Ground state of 7 particles with the image-screened repulsion 1/r − 1/√(r² + 1) in a 2D harmonic trap

7 identical classical particles move in 2 dimensions, each with the energy U = ρ²/2 at distance ρ from the centre. Each of the 21 pairs adds v = 1/r − 1/√(r² + 1), with r the straight-line distance. Enclose the lowest energy E₀ over all configurations.

Bounds, including the cost of any other n, are rounded outwards (lower ones down, upper ones up). Gaps come from the printed bounds.

The tangent in r² at r = 1.46 gives v ≥ 0.26998 − 0.070438r² (rounded outwards). As Σ_pairs r² ≤ 7 Σρ², each particle is left with U − 0.493066ρ² ≥ 0, and E₀ ≥ 5.66. A regular 7-gon at ρ = 1.06 has the distances 0.92, 1.657, 2.067. Unrounded, they give v = 0.35116, 0.086737, 0.048299, with U = 0.5618, so E₀ ≤ 7.336.

The best of 600 numerical descents (6 mirror lines), with its particles grouped by ρ, and with distances and energies from the unrounded positions:
particles | ρ | azimuths φ (°) | nearest r | ΣU | Σv within
1 | 0 | – | 1.119 | 0 | 0
6 | 1.119 | 0 60 120 180 240 300 | 1.119 | 3.7585797 | 1.8238463
Pairs between rows add 1.3629742. The total, verified and rounded up, gives E₀ ≤ 6.94541.

Let K(x, x′) = Σ_m K_m(ρ, ρ′) cos m(φ − φ′). If each K_m is a positive semidefinite form in a few functions of ρ, then Σ_ij K, with i = j included, is a sum of squares. Subtracting it and sharing the one-body terms among the pairs gives E₀ ≥ 21 min [v − 2K(x, x′) + W(x) + W(x′)] with W = [U − K(x, x)]/6. With functions adapted to the trial configuration above, a semidefinite program picks K at sampled positions, and the minimum is then bounded rigorously on small cells, and far out by the growth of U. Its dual, the relaxed optimum, is a pair distribution that no configuration need have. The table gives its (uncertified) particle count and mean ρ in zones cut midway between the rows above. Gaps are relative to 7a|v′(a)| = 3.66, with a = 1.12 the median nearest distance.
functions for m = 0, 1, … | relaxed optimum | lower bound | gap | seconds
2 1 1 | 0.83 at 0.05, 6.17 at 0.99 | 6.159 | 21% | 6.2
3 2 1 1 | 0.01 at 0.27, 6.99 at 0.96 | 6.699 | 6.7% | 7.2
4 3 2 2 1 1 | 1 at ≈0, 6 at 1.12 | 6.94508 | 0.0090% | 7.0

A harmonic costs nothing on a thin ring where its own sum vanishes. On the trial's largest row, the unrounded angles give Σ_ij cos m(φ − φ′) = 0 for m = 1 to 5. Most of the best kernel's gap of 0.00033 is lost in passing from sampled positions to whole cells.

The number n of particles with ρ < 0.5625 is 1 in the trial and 1 in the best kernel's relaxed optimum. Once n is fixed, pairs with two, one or no particles there can have separate minima. For n = 1 a new kernel gives 6 × 0.33503128 + 15 × 0.32899724 ≥ 6.94514. One more kernel is made for n = 0 and one for n = 2 to 7 together (22 s in all), and each n takes the best bound from any kernel, the earlier ones included:
n | E, at least
0 | 7.05248
1 | 6.94514
2 | 7.03749
3 | 7.14477
4 to 7 | 7.22774
Every ground state thus has n = 1, and any other n costs at least 0.092 more. In all, 6.94514 ≤ E₀ ≤ 6.94541, a gap of 0.0074% against the tangent's 35%.